Conserved strings in an Ising model with transverse fields on some sites on the complete bipartite graph of 2 + 3 sites

Each site has a spin ½ with Pauli matrices X, Y, Z, and a string is a product of these. Find the lowest eigenvalue E₀, and the next, of
  (a) H = −2Z₁Z₃ − 2Z₁Z₄ − 4Z₁Z₅ − 2Z₂Z₃ − 4Z₂Z₄ − 2Z₂Z₅ − X₁
  (b) H = Z₁Z₃ + Z₁Z₄ + Z₁Z₅ + Z₂Z₃ + Z₂Z₄ + Z₂Z₅ − 4X₄ − 2X₅
  (c) H = −2Z₁Z₃ − 2Z₁Z₄ − 2Z₁Z₅ − 2Z₂Z₃ − 2Z₂Z₄ − 2Z₂Z₅ − 3X₅
  (d) H = 3Z₁Z₃ + 3Z₁Z₄ + 3Z₁Z₅ + 3Z₂Z₃ + 3Z₂Z₄ + 3Z₂Z₅ − X₃ − 4X₅

Lower bounds are rounded down. Percentages come from the rounded numbers as printed.

(a) A sum Σ aP of mutually anticommuting strings squares to Σ a², so it is at least −√(Σ a²). Splitting the terms into such groups,
  −X₁ − 4Z₁Z₅ ≥ −√(1 + 16) = −√17
  −2Z₁Z₃ − 2Z₂Z₃ − 2Z₁Z₄ − 4Z₂Z₄ − 2Z₂Z₅ ≥ −12 (term by term)
and E₀ ≥ −12 − √17 ≥ −16.1232.

The independent strings q₁ = Z₂Z₃, q₂ = Z₂Z₄ and q₃ = Z₂Z₅ commute with each other and with every term, so each can be set to ±1. Since Z₁Z₄ = q₁q₂·Z₁Z₃, Z₁Z₅ = q₁q₃·Z₁Z₃, Z₂Z₃ = q₁, Z₂Z₄ = q₂, Z₂Z₅ = q₃,
  H = −2q₁ − 4q₂ − 2q₃ + (−2 − 2q₁q₂ − 4q₁q₃)Z₁Z₃ − X₁.
Here Z₁Z₃ and X₁ anticommute. In a sector their sum is traceless, and gives a square root with either sign.

Each row is a sector. Its lowest level is the constant, if any, minus the length of each vector of coefficients.
q₁ q₂ q₃ | constant | coefficients of Z₁Z₃, X₁ | lowest level
+ + + | −8 | (−8, −1) | −8 − √65 ≈ −16.062
+ + − | −4 | (0, −1) | −5
+ − + | 0 | (−4, −1) | −√17 ≈ −4.123
+ − − | 4 | (4, −1) | 4 − √17 ≈ −0.123
− + + | −4 | (4, −1) | −4 − √17 ≈ −8.123
− + − | 0 | (−4, −1) | −√17 ≈ −4.123
− − + | 4 | (0, −1) | 3
− − − | 8 | (−8, −1) | 8 − √65 ≈ −0.062

Each choice of the q's and of the roots' signs holds two states. So E₀ = −8 − √65 ≈ −16.0623, with two states. The next level is −4 − √17, and the gap is 4 − √17 + √65 ≈ 7.9392. The first bound was 0.38% too low.

(b) Grouping the terms,
  −4X₄ + Z₁Z₄ ≥ −√(16 + 1) = −√17
  −2X₅ + Z₁Z₅ ≥ −√(4 + 1) = −√5
  Z₁Z₃ + Z₂Z₃ + Z₂Z₄ + Z₂Z₅ ≥ −4 (term by term)
and E₀ ≥ −4 − √5 − √17 ≥ −10.3592.

The independent strings q₁ = Z₁Z₂ and q₂ = Z₁Z₃ commute with each other and with every term, so each can be set to ±1. Since Z₂Z₄ = q₁·Z₁Z₄, Z₂Z₅ = q₁·Z₁Z₅, Z₁Z₃ = q₂, Z₂Z₃ = q₁q₂,
  H = q₂ + q₁q₂ + (1 + q₁)Z₁Z₄ − 4X₄ + (1 + q₁)Z₁Z₅ − 2X₅.
Here Z₁Z₄ and X₄ anticommute, and Z₁Z₅ and X₅ anticommute, while the two groups commute. In a sector both groups and their product are traceless, so each gives a square root with either sign.

q₁ q₂ | constant | coefficients of Z₁Z₄, X₄ | coefficients of Z₁Z₅, X₅ | lowest level
+ + | 2 | (2, −4) | (2, −2) | 2 − 2√2 − 2√5 ≈ −5.301
+ − | −2 | (2, −4) | (2, −2) | −2 − 2√2 − 2√5 ≈ −9.301
− + | 0 | (0, −4) | (0, −2) | −6
− − | 0 | (0, −4) | (0, −2) | −6

Each choice of the q's and of the roots' signs holds two states. So E₀ = −2 − 2√2 − 2√5 ≈ −9.3006, with two states. The next level is −6, and the gap is −4 + 2√2 + 2√5 ≈ 3.3006. The first bound was 11% too low.

(c) Grouping the terms,
  −3X₅ − 2Z₁Z₅ ≥ −√(9 + 4) = −√13
  −2Z₁Z₃ − 2Z₂Z₃ − 2Z₁Z₄ − 2Z₂Z₄ − 2Z₂Z₅ ≥ −10 (term by term)
and E₀ ≥ −10 − √13 ≥ −13.6056.

The independent strings q₁ = Z₁Z₂, q₂ = Z₁Z₃ and q₃ = Z₁Z₄ commute with each other and with every term, so each can be set to ±1. Since Z₂Z₅ = q₁·Z₁Z₅, Z₁Z₃ = q₂, Z₁Z₄ = q₃, Z₂Z₃ = q₁q₂, Z₂Z₄ = q₁q₃,
  H = −2q₂ − 2q₃ − 2q₁q₂ − 2q₁q₃ + (−2 − 2q₁)Z₁Z₅ − 3X₅.
Here Z₁Z₅ and X₅ anticommute. In a sector their sum is traceless, and gives a square root with either sign.

q₁ q₂ q₃ | constant | coefficients of Z₁Z₅, X₅ | lowest level
+ + + | −8 | (−4, −3) | −13
+ + − | 0 | (−4, −3) | −5
+ − + | 0 | (−4, −3) | −5
+ − − | 8 | (−4, −3) | 3
− + + | 0 | (0, −3) | −3
− + − | 0 | (0, −3) | −3
− − + | 0 | (0, −3) | −3
− − − | 0 | (0, −3) | −3

Each choice of the q's and of the roots' signs holds two states. So E₀ = −13, with two states. The next level is −5, and the gap is 8. The first bound was 4.7% too low.

(d) Grouping the terms,
  −X₃ + 3Z₁Z₃ ≥ −√(1 + 9) = −√10
  −4X₅ + 3Z₁Z₅ ≥ −√(16 + 9) = −5
  3Z₂Z₃ + 3Z₁Z₄ + 3Z₂Z₄ + 3Z₂Z₅ ≥ −12 (term by term)
and E₀ ≥ −17 − √10 ≥ −20.1623.

The independent strings q₁ = Z₁Z₂ and q₂ = Z₁Z₄ commute with each other and with every term, so each can be set to ±1. Since Z₂Z₃ = q₁·Z₁Z₃, Z₂Z₅ = q₁·Z₁Z₅, Z₁Z₄ = q₂, Z₂Z₄ = q₁q₂,
  H = 3q₂ + 3q₁q₂ + (3 + 3q₁)Z₁Z₃ − X₃ + (3 + 3q₁)Z₁Z₅ − 4X₅.
Here Z₁Z₃ and X₃ anticommute, and Z₁Z₅ and X₅ anticommute, while the two groups commute. In a sector both groups and their product are traceless, so each gives a square root with either sign.

q₁ q₂ | constant | coefficients of Z₁Z₃, X₃ | coefficients of Z₁Z₅, X₅ | lowest level
+ + | 6 | (6, −1) | (6, −4) | 6 − 2√13 − √37 ≈ −7.294
+ − | −6 | (6, −1) | (6, −4) | −6 − 2√13 − √37 ≈ −19.294
− + | 0 | (0, −1) | (0, −4) | −5
− − | 0 | (0, −1) | (0, −4) | −5

Each choice of the q's and of the roots' signs holds two states. So E₀ = −6 − 2√13 − √37 ≈ −19.2939, with two states. The next level is 6 − 2√13 − √37, and the gap is 12. The first bound was 4.5% too low.